CH₃⁸⁺ as a rectangle: a lower bound from the local energy of a combination of Slater functions

An electron moves around these fixed nuclei, with positions (x, y, z) in bohr:
  1: charge 6 at (0.006, 0.005, 0)
  2: charge 1 at (0.006, −0.495, 0)
  3: charge 1 at (−0.694, 0.005, 0)
  4: charge 1 at (−0.694, −0.495, 0)
E is the ground-state energy. In atomic units, without the constant repulsion between the nuclei, H = −∇²/2 + V, where V is the sum over the nuclei of −(charge)/(distance from the nucleus). Write Δ for ∇².
A variational calculation with many Gaussians gives E ≈ −22.625 (computed). The task is to prove a lower bound without a basis set.

Terms that are alike share a coefficient, and are written as sums:
  Σ is over all the nuclei
  Σ_A is over nucleus 1
  Σ_D is over nucleus 4
  Σ_K is over the pair (1, 2), 0.50 apart
  Σ_L is over the pair (3, 4), 0.50 apart
  Σ_M is over the pair (1, 3), 0.70 apart
  Σ_N is over the pair (2, 4), 0.70 apart
  Σ_O is over the pair (1, 4), 0.86 apart
  Σ_P is over the pair (2, 3), 0.86 apart
Inside a sum, a is the electron's distance from the first nucleus and b from the second. So |∇a| = 1 and Δa = 2/a, and c = ∇a·∇b is the cosine of the angle between the directions to the two nuclei. Also r² = x² + y² + z².

For a positive function P, which may have cusps but no kink across a surface, the local energy of φ = P is
  W = Hφ/φ = V − ΔP/(2P).
For any state ψ, integration by parts gives ⟨ψ|H − W|ψ⟩ = ∫|∇ψ − ψ∇φ/φ|²/2 ≥ 0, so E ≥ inf W (Barta's inequality). If P is a linear combination of fixed functions, W ≥ a given bound is one linear constraint on the coefficients for each point, so the best bound comes from linear programs, and needs no integrals. Only a few constraints are active. Adding a multiple of f to P changes W at the rate ((V − W)f − Δf/2)/P. The sum of these rates, weighted by the active constraints' Lagrange multipliers, is the rate at which the best bound starts to change, so it gives the coefficient's sign. The exception is an f that outgrows P far away, as a negative coefficient would then make P negative. Limits are for ε → 0⁺. Where W diverges, the constraint is that its leading coefficient is not negative, and the rates are those of that coefficient. The rates use the printed coefficients. Multipliers and optimized values are only computed. The multipliers add up to 1, apart from those where W diverges, and negligible ones are left out. “Proved” means that P > 0 and W ≥ the bound were verified for all configurations by interval arithmetic on boxes, with 1/r as a coordinate far away, and with each pole bounded through its coefficient. Proved bounds are rounded down, and the gaps and their percentages come from the bounds and E as printed.

Far away, W tends to −k²/2 if P falls off as exp(−kr), so the bound can only approach E if k ≤ √(−2E) ≈ 6.73. Start with equal orbitals on all the nuclei, P = Σ(exp(−5.9a)). At a nucleus, W has a pole with coefficient 5.9/P minus the charge. For one nucleus of each kind:
  nucleus 1: P ≈ 1.075, coefficient −0.512
  nucleus 2: P ≈ 1.075, coefficient 4.488
  nucleus 3: P ≈ 1.075, coefficient 4.488
  nucleus 4: P ≈ 1.075, coefficient 4.488
A negative pole leaves W unbounded below, so this gives no bound.

Each new term comes from a scan of simple ones, with exponents and constants sized from the variational calculation. Every candidate in turn is added, with all the coefficients roughly optimized, and is set aside if that fails or makes them very large. One of the rest is picked by how close its bound comes to the computed E, with a penalty for a long formula. The other candidates shown are sampled afterwards, favouring those that gain, but leaving out any that beat it or nearly tie. Pairs of the candidates shown are tried too, though some may be skipped. A pair is kept only if it looks clearly better than those tried that include the term picked and have no tiny coefficient. The search also tries dropping a term that it added earlier. These tries are reported only when they are adopted.

Round 1. About 210 candidates are tried for a term βf, including these:
  f = Σ_K(a exp(−5.9b)), Δf = Σ_K((2/a − 11.8a/b + 34.81a − 11.8c) exp(−5.9b)). It outgrows P far away, so β ≥ 0.
  f = Σ_A(exp(−5.9a)/(0.5 + a)), Δf = Σ_A((−11.8/(a(0.5 + a)) + 34.81/(0.5 + a) − 2/(a(0.5 + a)²) + 11.8/(0.5 + a)² + 2/(0.5 + a)³) exp(−5.9a)).
  f = Σ_P(exp(−2.95a − 2.95b)/(a + b)), Δf = Σ_P((−5.9/(a(a + b)) − 5.9/(b(a + b)) + 17.405(1 + c)/(a + b) − 2/(a(a + b)²) − 2/(b(a + b)²) + 11.8(1 + c)/(a + b)² + 4(1 + c)/(a + b)³) exp(−2.95a − 2.95b)).
  f = y exp(−10√(0.05 + r²)), Δf = (100r²y/(0.05 + r²) + 10r²y/((0.05 + r²)√(0.05 + r²)) − 50y/√(0.05 + r²)) exp(−10√(0.05 + r²)).
  f = Σ_K((b² − a²) exp(−10b)), Δf = Σ_K((20a²/b − 60b − 100a² + 40ac + 100b²) exp(−10b)).
  f = Σ_K(exp(−10a − 10b)), Δf = Σ_K((−20/a − 20/b + 200 + 200c) exp(−10a − 10b)).
With all the coefficients optimized again:
  f | best β | bound
  Σ_K(a exp(−5.9b)) | no bound
  Σ_A(exp(−5.9a)/(0.5 + a)) | 1.4 | −28
  Σ_P(exp(−2.95a − 2.95b)/(a + b)) | no bound
  y exp(−10√(0.05 + r²)) | no bound
  Σ_K((b² − a²) exp(−10b)) | −54 | −118
  Σ_K(exp(−10a − 10b)) | 30 | −40
Keep Σ_A(exp(−5.9a)/(0.5 + a)), so that P = Σ(exp(−5.9a)) + β Σ_A(exp(−5.9a)/(0.5 + a)).
With β = 1, E ≥ −28.3 is proved, which leaves a gap of 5.7 to the computed E.
At the optimum, the active constraint is:
  (1) (−0.19, −0.16, 0), 0.26 from nucleus 1: multiplier 1

Round 2. About 200 candidates are tried for a term γf, including these:
  f = Σ_K(exp(−5.9a)/(0.5 + b)), Δf = Σ_K((−11.8/(a(0.5 + b)) + 34.81/(0.5 + b) − 2/(b(0.5 + b)²) + 11.8c/(0.5 + b)² + 2/(0.5 + b)³) exp(−5.9a)).
  f = Σ_O(b² exp(−5.9a)), Δf = Σ_O((6 − 11.8b²/a + 34.81b² − 23.6bc) exp(−5.9a)). It outgrows P far away, so γ ≥ 0.
  f = exp(−5.9√(0.05 + r²)), Δf = (34.81r²/(0.05 + r²) + 5.9r²/((0.05 + r²)√(0.05 + r²)) − 17.7/√(0.05 + r²)) exp(−5.9√(0.05 + r²)).
  f = Σ_N(exp(−5a − 5b)), Δf = Σ_N((−10/a − 10/b + 50 + 50c) exp(−5a − 5b)).
  f = Σ_P((a² − b²) exp(−10a)), Δf = Σ_P((−60a + 20b²/a + 100a² − 100b² + 40bc) exp(−10a)).
  f = Σ_O(ab exp(−2.95a − 2.95b)), Δf = Σ_O((2a/b + 2b/a − 5.9a(2 + c) − 5.9b(2 + c) + 2c + 17.405ab(1 + c)) exp(−2.95a − 2.95b)). It outgrows P far away, so γ ≥ 0.
With all the coefficients optimized again:
  f | rate at (1) | best γ | bound
  Σ_K(exp(−5.9a)/(0.5 + b)) | 2.6 | 5.3 | −26.2
  Σ_O(b² exp(−5.9a)) | −2.7 | no gain (meaning under about 1% of what is left to gain)
  exp(−5.9√(0.05 + r²)) | 2.2 | 13 | −24.7
  Σ_N(exp(−5a − 5b)) | −0.067 | −2.3 | −28.1
  Σ_P((a² − b²) exp(−10a)) | 0.57 | 0.72 | −28.0
  Σ_O(ab exp(−2.95a − 2.95b)) | 0.064 | 5.6 | −28.2
Keep exp(−5.9√(0.05 + r²)), so that P = Σ(exp(−5.9a)) + β Σ_A(exp(−5.9a)/(0.5 + a)) + γ exp(−5.9√(0.05 + r²)).
With γ = 10 and β = 5.8, E ≥ −24.8 is proved, which leaves a gap of 2.2.
At the optimum, the active constraints are:
  (1) (−0.36, −0.25, 0), 0.41 from nucleus 4: multiplier 0.84
  (2) (−0.02, −0.06, 0), 0.070 from nucleus 1: multiplier 0.16

Round 3. About 200 candidates are tried for a term δf, including these:
  f = Σ_O(exp(−1.18a − 4.72b)), Δf = Σ_O((−2.36/a − 9.44/b + 1.3924(17 + 8c)) exp(−1.18a − 4.72b)).
  f = Σ_P(exp(−4.72a − 1.18b)), Δf = Σ_P((−9.44/a − 2.36/b + 1.3924(17 + 8c)) exp(−4.72a − 1.18b)).
  f = Σ_K(b exp(−5.9a)), Δf = Σ_K((2/b − 11.8b/a + 34.81b − 11.8c) exp(−5.9a)). It outgrows P far away, so δ ≥ 0.
  f = Σ_K(exp(−5.9a)/(0.5 + b)).
  f = Σ_O(exp(−5.9a)/(0.5 + b)), Δf = Σ_O((−11.8/(a(0.5 + b)) + 34.81/(0.5 + b) − 2/(b(0.5 + b)²) + 11.8c/(0.5 + b)² + 2/(0.5 + b)³) exp(−5.9a)).
  f = Σ_M(b exp(−5.9a)), Δf = Σ_M((2/b − 11.8b/a + 34.81b − 11.8c) exp(−5.9a)). It outgrows P far away, so δ ≥ 0.
With all the coefficients optimized again:
  f | rates at (1), (2) | weighted sum | best δ | bound
  Σ_O(exp(−1.18a − 4.72b)) | 0.77, −0.11 | 0.63 | 0.45 | −24.57
  Σ_P(exp(−4.72a − 1.18b)) | 0.67, −0.37 | 0.50 | 5.0 | −24.31
  Σ_K(b exp(−5.9a)) | −0.0058, −0.48 | −0.082 | no gain
  Σ_K(exp(−5.9a)/(0.5 + b)) | −0.056, 0.55 | 0.041 | no gain
  Σ_O(exp(−5.9a)/(0.5 + b)) | 0.48, 0.25 | 0.44 | 4.5 | −24.16
  Σ_M(b exp(−5.9a)) | −0.23, −0.17 | −0.22 | no gain
Keep Σ_O(exp(−5.9a)/(0.5 + b)), so that P = Σ(exp(−5.9a)) + β Σ_A(exp(−5.9a)/(0.5 + a)) + γ exp(−5.9√(0.05 + r²)) + δ Σ_O(exp(−5.9a)/(0.5 + b)).
With δ = 5, γ = 6 and β = 3.9, E ≥ −24.18 is proved, which leaves a gap of 1.6.
At the optimum, the active constraints are:
  (1) (0.04, −0.26, 0), 0.24 from nucleus 2: multiplier 0.75
  (2) (0.08, 0.01, 0), 0.074 from nucleus 1: multiplier 0.25

Round 4. So far k = 5.9. Try other values in P = Σ(exp(−ka)) + β Σ_A(exp(−ka)/(0.5 + a)) + γ exp(−k√(0.05 + r²)) + δ Σ_O(exp(−ka)/(0.5 + b)), optimizing the coefficients for each:
  k = 4.8: set aside (meaning that the optimization failed, or made a coefficient far larger)
  k = 5.3: set aside
  k = 5.8: set aside
  k = 5.9: −24.16
  k = 6.3: −24.19
  k = 6.7: −25.55
So k stays at 5.9.

Round 5. About 200 candidates are tried for a term ηf, including these:
  f = x exp(−5.9√(0.1 + r²))/(0.1 + r²), Δf = (−29.5x/((0.1 + r²)√(0.1 + r²)) − 10x/(0.1 + r²)² + 34.81r²x/(0.1 + r²)² + 29.5r²x/((0.1 + r²)²√(0.1 + r²)) + 8r²x/(0.1 + r²)³) exp(−5.9√(0.1 + r²)).
  f = Σ_K(exp(−5a − 5b)), Δf = Σ_K((−10/a − 10/b + 50 + 50c) exp(−5a − 5b)).
  f = x exp(−5.9√(0.05 + r²))/(0.05 + r²), Δf = (−29.5x/((0.05 + r²)√(0.05 + r²)) − 10x/(0.05 + r²)² + 34.81r²x/(0.05 + r²)² + 29.5r²x/((0.05 + r²)²√(0.05 + r²)) + 8r²x/(0.05 + r²)³) exp(−5.9√(0.05 + r²)).
  f = x exp(−10√(0.05 + r²)), Δf = (100r²x/(0.05 + r²) + 10r²x/((0.05 + r²)√(0.05 + r²)) − 50x/√(0.05 + r²)) exp(−10√(0.05 + r²)).
With all the coefficients optimized again:
  f | rates at (1), (2) | weighted sum | best η | bound
  x exp(−5.9√(0.1 + r²))/(0.1 + r²) | 0.19, 0.31 | 0.22 | 0.90 | −23.97
  Σ_K(exp(−5a − 5b)) | 0.87, −0.086 | 0.63 | 1.6 | −23.62
  x exp(−5.9√(0.05 + r²))/(0.05 + r²) | 0.35, 2.8 | 0.96 | 0.29 | −23.93
  x exp(−10√(0.05 + r²)) | 0.012, 0.030 | 0.017 | 14 | −23.94
Keep Σ_K(exp(−5a − 5b)), so that P = Σ(exp(−5.9a)) + β Σ_A(exp(−5.9a)/(0.5 + a)) + γ exp(−5.9√(0.05 + r²)) + δ Σ_O(exp(−5.9a)/(0.5 + b)) + η Σ_K(exp(−5a − 5b)).
With η = 2, δ = 8, γ = 10 and β = 7.5, E ≥ −23.65 is proved, which leaves a gap of 1.0.
At the optimum, the active constraints are:
  (1) (0.11, 0.02, 0), 0.11 from nucleus 1: multiplier 0.44
  (2) (−0.39, 0.05, 0), 0.31 from nucleus 3: multiplier 0.42
  (3) (0.15, −0.25, 0), 0.28 from nucleus 2: multiplier 0.14

Round 6. About 200 candidates are tried for a term ζf, including these:
  f = Σ_D(a² exp(−10a)), Δf = Σ_D((6 − 60a + 100a²) exp(−10a)).
  f = Σ_K(exp(−2.95a − 5.9b)), Δf = Σ_K((−5.9/a − 11.8/b + 8.7025(5 + 4c)) exp(−2.95a − 5.9b)).
  f = Σ_L(exp(−2.95a − 5.9b)), Δf = Σ_L((−5.9/a − 11.8/b + 8.7025(5 + 4c)) exp(−2.95a − 5.9b)).
  f = Σ_K(a² exp(−5.9b)), Δf = Σ_K((6 − 11.8a²/b + 34.81a² − 23.6ac) exp(−5.9b)). It outgrows P far away, so ζ ≥ 0.
  f = Σ_P(ab exp(−5a − 5b)), Δf = Σ_P((2a/b + 2b/a − 10a(2 + c) − 10b(2 + c) + 2c + 50ab(1 + c)) exp(−5a − 5b)).
  f = Σ_P(exp(−2.95a − 2.95b)), Δf = Σ_P((−5.9/a − 5.9/b + 17.405(1 + c)) exp(−2.95a − 2.95b)).
  f = Σ_P((b − a) exp(−5.9b)), Δf = Σ_P((−2/a + 2/b − 11.8(b − a)/b + 11.8(c − 1) + 34.81(b − a)) exp(−5.9b)).
With all the coefficients optimized again:
  f | rates at (1), (2), (3) | weighted sum | best ζ | bound
  Σ_D(a² exp(−10a)) | −0.00031, −0.0023, −0.00061 | −0.0012 | −16 | −23.60
  Σ_K(exp(−2.95a − 5.9b)) | −0.0681, −0.0354, 0.275 | −0.0063 | no gain
  Σ_L(exp(−2.95a − 5.9b)) | −0.0017, −0.046, −0.0028 | −0.020 | −1.2 | −23.59
  Σ_K(a² exp(−5.9b)) | −0.011, −0.0064, −0.20 | −0.036 | no gain
  Σ_P(ab exp(−5a − 5b)) | −0.0017, 0.0091, 0.00066 | 0.0032 | 300 | −23.29
  Σ_P(exp(−2.95a − 2.95b)) | −0.061, 0.26, 0.0024 | 0.083 | 17 | −23.36
  Σ_P((b − a) exp(−5.9b)) | −0.0055, 0.35, −0.0014 | 0.14 | 0.86 | −23.49
Keep Σ_P(ab exp(−5a − 5b)), so that P = Σ(exp(−5.9a)) + β Σ_A(exp(−5.9a)/(0.5 + a)) + γ exp(−5.9√(0.05 + r²)) + δ Σ_O(exp(−5.9a)/(0.5 + b)) + η Σ_K(exp(−5a − 5b)) + ζ Σ_P(ab exp(−5a − 5b)).
With ζ = 300, η = 8, δ = 6, γ = 30 and β = 22, E ≥ −23.31 is proved, which leaves a gap of 0.69.

In all, P = Σ(exp(−5.9a)) + 22 Σ_A(exp(−5.9a)/(0.5 + a)) + 30 exp(−5.9√(0.05 + r²)) + 6 Σ_O(exp(−5.9a)/(0.5 + b)) + 8 Σ_K(exp(−5a − 5b)) + 300 Σ_P(ab exp(−5a − 5b))
gives E ≥ −23.31. The gap is 3.0% of the binding energy, −E.